Magnetization curves of an Ising model on the hcp lattice, with J₁, J₁′, J₃, J₄ and J₄′

The infinite hcp lattice consists of the integer points (x, y, z) with x − y ≡ 0 mod 3 for even z and x − y ≡ 1 mod 3 for odd z, with metric R² = x² + xy + y² + 2z². Each site has a spin σ = ±1, and H = Σ J σᵢσⱼ, counting each pair once, with couplings labelled by symmetry class.

class | R² | example | pairs per site
1 | 3 | (0,0,0) to (1,1,0), Δz = 0 | 3
1′ | 3 | (0,0,0) to (1,0,1), Δz = ±1 | 3
3 | 8 | (0,0,0) to (0,0,2) | 1
4 | 9 | (0,0,0) to (2,1,1), Δz = ±1 | 6
4′ | 9 | (0,0,0) to (3,0,0), Δz = 0 | 3

Bound the least energy per site E₀ at each magnetization M from 0 to 1, for (J₁, J₁′, J₃, J₄, J₄′) = (20, −13, −6, 9, −10), (8, 5, 1, 1, 2), (3, −3, −1, 1, 1) and (10, 8, 1, −2, −2).

With spatial averages M = ⟨σ⟩ and C = ⟨σᵢσⱼ⟩, the energy per site is E = 3J₁C₁ + 3J₁′C₁′ + J₃C₃ + 6J₄C₄ + 3J₄′C₄′. An inequality that holds in every state of a small cluster can be averaged over all the cluster's symmetry images. That makes it a linear constraint on these moments in any configuration, periodic or not. Below, a, b, c, … are the values on a cluster's sites, in order, and brackets give the classes of their pairs. Coexisting domains of two structures attain the chord between their points (M, E). Kanamori's method proves a chord to be E₀ by writing E minus the chord as a sum of nonnegative terms.

For (20, −13, −6, 9, −10), E = 60C₁ − 39C₁′ − 6C₃ + 54C₄ − 30C₄′. A search of periodic cells suggests these structures, with moments (M, C₁, C₁′, C₃, C₄, C₄′):
I: σ = −1 only where y ≡ 0, 1 mod 4 (8-site cell); (0, −1/3, 1/3, 1, −1/3, 1/3); E = −67
II: σ = −1 only where y ≡ 0 mod 3 (6-site cell); (1/3, −1/3, 1/9, 1, 1/9, 1); E = −163/3
III: σ = −1 only where 2x + 3z ≡ 1 mod 6 (6-site cell); (2/3, 1/3, 1/3, 1, 1/3, 1); E = −11
IV: σ = +1 everywhere; (1, 1, 1, 1, 1, 1); E = 39

On the triangle a (0,0,0), b (0,3,0), c (1,0,1) [ac in class 1′; bc in 4; ab in 4′], ⟨(b+c−a)²⟩ = 3 − 2C₁′ + 2C₄ − 2C₄′ ≥ 1, as the sum is odd, so L₁ = 1 − C₁′ + C₄ − C₄′ ≥ 0.
On the equilateral triangle a (0,0,0), b (1,1,0), c (−1,2,0) [all pairs in class 1], (a+b+c)² ≥ 1 gives L₂ = 1 + 3C₁ ≥ 0.
On the tetrahedron a (0,0,0), b (0,3,0), c (1,0,1), d (−1,1,1) [cd in 1; ac, ad in 1′; bc, bd in 4; ab in 4′], ⟨(b+c+d−a−1)²⟩ = 5 − 4M + 2C₁ − 4C₁′ + 4C₄ − 2C₄′ ≥ 1, so L₃ = 2 − 2M + C₁ − 2C₁′ + 2C₄ − C₄′ ≥ 0.
On a (0,0,0), b (−2,1,0), c (1,1,0), d (−1,2,0), e (0,3,0), f (1,0,1), g (−1,1,1), k (0,2,1), add these lines, whose means follow the arrows:
  −2(b + d + e + f) → −8M
  4(fg + fk + gk) + 2(ab + bd + ce + de) − 2ac → 18C₁
  bg + ek − 2(af + cf) − 3(ag + ck) → −8C₁′
  4(bf + ef) + 3(bk + eg) → 14C₄
  −4(ae + bc) → −8C₄′
  2df − (ak + cg) → 0, in a further class 2, with R² = 6
Over 2⁸ states the least sum is −16, so L₄ = 8 − 4M + 9C₁ − 4C₁′ + 7C₄ − 4C₄′ ≥ 0.
Chord I–II is exact, as E − (38M − 67) = L₁ + 2L₂ + 9L₃ + 5L₄ + 6(1 − C₃) ≥ 0.
On (0,0,0), (1,1,0) [in class 1], L₅ = ⟨(1−a)(1−b)⟩ = 1 − 2M + C₁ ≥ 0.
On a (2,−1,0), b (0,0,0), c (1,1,0), d (0,3,0), e (1,0,1), f (−1,1,1), g (0,2,1), add:
  −3(a + b + c + e + f + g) → −18M
  ab + ac + bc + ef + eg + fg → 6C₁
  2dg + ae + be + bf + ce + cg → 7C₁′
  af + ag → 2C₄
  −2bd → −2C₄′
  cf − bg → 0, in class 2
Over 2⁷ states the least sum is −9, so L₆ = 9 − 18M + 6C₁ + 7C₁′ + 2C₄ − 2C₄′ ≥ 0.
Chord II–III is exact, as E − (130M − 293/3) = (76/3)L₃ + (74/3)L₅ + (5/3)L₆ + 6(1 − C₃) + (4/3)(1 − C₄′) ≥ 0.
On (0,0,0), (1,0,1) [in class 1′], L₇ = ⟨(1−a)(1−b)⟩ = 1 − 2M + C₁′ ≥ 0.
Chord III–IV is exact, as E − (150M − 111) = 27L₃ + 33L₅ + 15L₇ + 6(1 − C₃) + 3(1 − C₄′) ≥ 0.

So in a field, with energy E − hM, M = 0 for 0 < h < 38, M = 1/3 for 38 < h < 130, M = 2/3 for 130 < h < 150 and M = 1 for h > 150. A linear program at fixed M also bounds E₀, starting from the range that the one-site moment leaves each term alone (Fréchet's inequalities). The table gives its bound at the M of I, II and III as larger clusters are admitted, and the worst gap there, relative to the 67 by which I beats a random arrangement with the same M, which has E = 0.

M | 0 | 1/3 | 2/3 | gap
each term alone (Fréchet) | −189 | −113 | −37 | 182%
plus L on ≤ 3 sites | −89 | −73 | −17 | 33%
plus L on ≤ 4 sites | −77 | −61 | −11 | 15%
plus L on ≤ 7 sites | −77 | −163/3 | −11 | 15%
plus L on ≤ 8 sites | −67 | −163/3 | −11 | 0

For (8, 5, 1, 1, 2), E = 24C₁ + 15C₁′ + C₃ + 6C₄ + 6C₄′. The candidates are:
V: σ = −1 only where x + y ≡ 0 mod 2 (4-site cell, B19 order); (0, −1/3, −1/3, 1, −1/3, −1/3); E = −16
VI: σ = −1 only at (0,2,−1), (0,0,0), (3,0,0), (1,0,1), (3,0,2), (1,1,2), with periods (2,2,0), (−2,4,0), (1,1,4) (16-site cell); (1/4, −1/6, −1/6, 0, −1/6, −1/6); E = −17/2
VII: σ = −1 only at (0,0,0), (0,2,1), with periods (0,0,2), (2,2,0), (−2,4,0) (8-site cell, D0₁₉ order); (1/2, 0, 0, 1, 0, 0); E = 1
VIII: σ = −1 only at (0,0,0), (0,2,1), (1,0,3), (3,0,4), with periods (2,2,0), (−2,4,0), (0,0,6) (24-site cell); (2/3, 1/3, 1/3, 1/3, 1/3, 1/3); E = 52/3
IV: M = 1, E = 52

On the rhombus a (0,0,0), b (1,1,0), c (0,−1,1), d (1,0,1) [ab, cd in 1; ac, ad, bd in 1′; bc in 4], ⟨(a+b+c+d−1)²⟩ = 5 − 8M + 4C₁ + 6C₁′ + 2C₄ ≥ 1, so L₈ = 2 − 4M + 2C₁ + 3C₁′ + C₄ ≥ 0.
On the centred triangle a (0,0,0), b (3,0,0), c (1,1,0), d (0,3,0) [ac, bc, cd in 1; ab, ad, bd in 4′], ⟨(a+b+c+d−1)²⟩ = 5 − 8M + 6C₁ + 6C₄′ ≥ 1, so L₉ = 2 − 4M + 3C₁ + 3C₄′ ≥ 0.
On the tetrahedron a (0,0,0), b (1,1,0), c (−1,2,0), d (0,−1,1) [ab, ac, bc in 1; ad in 1′; bd, cd in 4], ⟨(a+b+c+d−1)²⟩ = 5 − 8M + 6C₁ + 2C₁′ + 4C₄ ≥ 1, so L₁₀ = 2 − 4M + 3C₁ + C₁′ + 2C₄ ≥ 0.
On the rhombus a (2,−1,0), b (0,0,0), c (3,0,0), d (1,1,0) [ab, ac, ad, bd, cd in 1; bc in 4′], ⟨(a+b+c+d−1)²⟩ = 5 − 8M + 10C₁ + 2C₄′ ≥ 1, so L₁₁ = 2 − 4M + 5C₁ + C₄′ ≥ 0.
On a (0,0,0), b (−2,1,0), c (1,1,0), d (−1,2,0), e (0,−1,1), f (1,0,1), g (−1,1,1), k (0,2,1), l (0,0,2), add:
  −(a + b + c + d + e + f + g + k) → −8M
  ab + ac + ad + bd + cd + ef + eg + fg + fk + gk → 10C₁
  ae + af + ag + bg + cf + ck + dg + dk → 8C₁′
  2al → 2C₃
  bf + bk + ce + de → 4C₄
  bc + ek → 2C₄′
  be + cg + df − ak − 2kl → 0, in class 2
Over 2⁹ states the least sum is −6, so L₁₂ = 3 − 4M + 5C₁ + 4C₁′ + C₃ + 2C₄ + C₄′ ≥ 0.
Chord V–VI is exact, as E − (30M − 16) = (18/5)L₈ + (23/20)L₉ + (1/5)L₁₀ + (31/20)L₁₁ + L₁₂ ≥ 0.
On the triangular bipyramid a (1,0,−1), b (2,−1,0), c (0,0,0), d (1,1,0), e (1,0,1) [bc, bd, cd in 1; ab, ac, ad, be, ce, de in 1′; ae in 3], ⟨(a+b+c+d+e−2)²⟩ = 9 − 20M + 6C₁ + 12C₁′ + 2C₃ ≥ 1, so L₁₃ = 4 − 10M + 3C₁ + 6C₁′ + C₃ ≥ 0.
Chord VI–VII is exact, as E − (38M − 18) = (12/5)L₈ + (8/5)L₉ + (9/5)L₁₀ + (6/5)L₁₁ + L₁₃ ≥ 0.
On (0,0,0), (3,0,0) [in class 4′], L₁₄ = ⟨(1−a)(1−b)⟩ = 1 − 2M + C₄′ ≥ 0.
On (0,0,0), (2,1,1) [in class 4], L₁₅ = ⟨(1−a)(1−b)⟩ = 1 − 2M + C₄ ≥ 0.
On the sites of L₁₂, add:
  −2l − 3k − 5(a + b + c + d + e + f + g) → −40M
  ab + ac + ad + bd + cd + ef + eg + fg → 8C₁
  ae + af + ag + bg + cf + ck + dg + dk + fl + gl → 10C₁′
  2al → 2C₃
  bf + bk + ce + de → 4C₄
  bc + ek → 2C₄′
  be + cg + df − ak − 2kl → 0, in class 2
Over 2⁹ states the least sum is −18, so L₁₆ = 9 − 20M + 4C₁ + 5C₁′ + C₃ + 2C₄ + C₄′ ≥ 0.
Chord VII–VIII is exact, as E − (98M − 48) = 20L₅ + 10L₇ + 5L₁₄ + 4L₁₅ + L₁₆ ≥ 0.
On (0,0,0), (0,0,2) [in class 3], L₁₇ = ⟨(1−a)(1−b)⟩ = 1 − 2M + C₃ ≥ 0.
Chord VIII–IV is exact, as E − (104M − 52) = 24L₅ + 15L₇ + 6L₁₄ + 6L₁₅ + L₁₇ ≥ 0.
So M = 0 for 0 < h < 30, M = 1/4 for 30 < h < 38, M = 1/2 for 38 < h < 98, M = 2/3 for 98 < h < 104 and M = 1 for h > 104. At M = 0 the linear program's bound, with Fréchet's inequalities always kept, drops from −16 to −17 without L₈, −88/5 without L₉ and −18 without L₁₂. No other single L matters there.

For (3, −3, −1, 1, 1), E = 9C₁ − 9C₁′ − C₃ + 6C₄ + 3C₄′. The candidates are:
IX: σ = +1 only where 2x − 4y + 7z ≡ 0, 1, 2, 3, 6, 11 mod 14 (14-site cell); (−1/7, −1/7, 3/7, 1, −3/7, −1/7); E = −64/7
X: σ = −1 only where 2x − 4y + 7z ≡ 0, 1, 2, 3, 6, 11 mod 14 (14-site cell); (1/7, −1/7, 3/7, 1, −3/7, −1/7); E = −64/7
XI: σ = −1 only at (2,−1,0), (0,0,0), (4,1,0), (0,−1,1), (1,0,1), (5,1,1), with periods (0,0,2), (3,3,0), (−3,6,0) (18-site cell); (1/3, 1/9, 5/9, 1, −1/3, −1/3); E = −8
IV: M = 1, E = 8

On (0,0,0), (1,1,0), (1,0,1) [ab in 1; ac, bc in 1′], (a+b−c)² ≥ 1 gives L₁₈ = 1 + C₁ − 2C₁′ ≥ 0.
On a (2,−1,0), b (0,0,0), c (3,0,0), d (1,0,1), e (0,2,1) [ab, ac, de in 1; ad, bd in 1′; be, cd in 2; ae, ce in 4; bc in 4′], ⟨(a+b+c−d+e)²⟩ = 5 + 2C₁ − 4C₁′ + 4C₄ + 2C₄′ ≥ 1, so L₁₉ = 2 + C₁ − 2C₁′ + 2C₄ + C₄′ ≥ 0.
On a (1,0,−1), b (2,−1,0), c (0,0,0), d (3,0,0), e (1,1,0), f (−1,2,0), g (2,2,0), k (0,3,0), l (1,0,1), add:
  5(bc + be + ce + gk) + 2(bd + cf + de + dg + ef + fk) − (eg + ek) → 30C₁
  −3(ab + ac + ae + bl + cl + el) → −18C₁′
  3al → 3C₃
  3(ag + ak + gl + kl) → 12C₄
  2(bf + cd + dk + fg) − (bg + ck) → 6C₄′
  2df − (bk + cg) → 0, in a further class 6, with R² = 12
Over 2⁹ states the least sum is −15, so L₂₀ = 5 + 10C₁ − 6C₁′ + C₃ + 4C₄ + 2C₄′ ≥ 0.
Chord IX–X is exact, as E + 64/7 = (6/7)L₁₈ + (12/7)L₁₉ + (9/14)L₂₀ + (23/14)(1 − C₃) ≥ 0.
On a (2,−1,0), b (0,0,0), c (3,0,0), d (1,1,0), e (1,0,1), f (0,2,1) [ab, ac, ad, bd, cd, ef in 1; ae, be, de, df in 1′; bf, ce in 2; af, cf in 4; bc in 4′], ⟨(a+b+c+d−e+f−1)²⟩ = 7 − 8M + 8C₁ − 4C₁′ + 4C₄ + 2C₄′ ≥ 1, so L₂₁ = 3 − 4M + 4C₁ − 2C₁′ + 2C₄ + C₄′ ≥ 0.
Chord X–XI is exact, as E − (6M − 10) = (3/2)L₁₈ + (3/2)L₁₉ + (3/2)L₂₁ + (1 − C₃) ≥ 0.
On the regular tetrahedron a (2,−1,0), b (0,0,0), c (1,1,0), d (1,0,1) [ab, ac, bc in 1; ad, bd, cd in 1′], ⟨(a+b+c−d−1)²⟩ = 5 − 4M + 6C₁ − 6C₁′ ≥ 1, so L₂₂ = 2 − 2M + 3C₁ − 3C₁′ ≥ 0.
Chord XI–IV is exact, as E − (24M − 16) = 3L₁₄ + 6L₁₅ + 3L₂₂ + (1 − C₃) ≥ 0.
So M = 1/7 for 0 < h < 6, M = 1/3 for 6 < h < 24 and M = 1 for h > 24. At M = 1/7 the linear program's bound drops from −64/7 to −76/7 without L₁₉. No other single L matters there.

For (10, 8, 1, −2, −2), E = 30C₁ + 24C₁′ + C₃ − 12C₄ − 6C₄′. The candidates are:
XII: σ = −1 only where y + 2z ≡ 0, 1 mod 4 (8-site cell); (0, −1/3, −1/3, 1, 1/3, 1/3); E = −23
XIII: σ = −1 only where y + z ≡ 0 mod 3 (6-site cell); (1/3, −1/3, 1/9, −1/3, 1/9, 1); E = −15
XIV: σ = −1 only where y + 2z ≡ 0 mod 4 (8-site cell); (1/2, 0, 0, 1, 1/3, 1/3); E = −5
XV: σ = −1 only where 2x − z ≡ 0 mod 5 (10-site cell); (3/5, 1/5, 1/5, 1/5, 7/15, 7/15); E = 13/5
IV: M = 1, E = 37

On the sites of L₂₂, ⟨(a+b+c+d−1)²⟩ = 5 − 8M + 6C₁ + 6C₁′ ≥ 1, so L₂₃ = 2 − 4M + 3C₁ + 3C₁′ ≥ 0.
On the sites of L₃, ⟨(a−b+c+d−1)²⟩ = 5 − 4M + 2C₁ + 4C₁′ − 4C₄ − 2C₄′ ≥ 1, so L₂₄ = 2 − 2M + C₁ + 2C₁′ − 2C₄ − C₄′ ≥ 0.
On a cluster of 10 sites, optimized weights (not listed), checked on all 2¹⁰ states, give L₂₅ = 9 − 6M + 5C₁ + 13C₁′ + 2C₃ − 10C₄ − 5C₄′ ≥ 0.
Chord XII–XIII is exact, as E − (24M − 23) = (9/2)L₂ + (7/2)L₂₃ + (7/2)L₂₄ + (1/2)L₂₅ ≥ 0.
Chord XIII–XIV is exact, as E − (60M − 35) = 15L₅ + L₁₃ + 2L₂₃ + 6L₂₄ ≥ 0.
Chord XIV–XV is exact, as E − (76M − 43) = 21L₅ + 6L₇ + L₁₃ + 6L₂₄ ≥ 0.
Chord XV–IV is exact, as E − (86M − 49) = 24L₅ + 12L₇ + L₁₇ + 6L₂₄ ≥ 0.
So M = 0 for 0 < h < 24, M = 1/3 for 24 < h < 60, M = 1/2 for 60 < h < 76, M = 3/5 for 76 < h < 86 and M = 1 for h > 86. At M = 0 the linear program's bound drops from −23 to −2495/94 without L₂, −1073/43 without L₂₃ and −25 without L₂₅. No other single L matters there.

The searches whose results were kept took 2 s.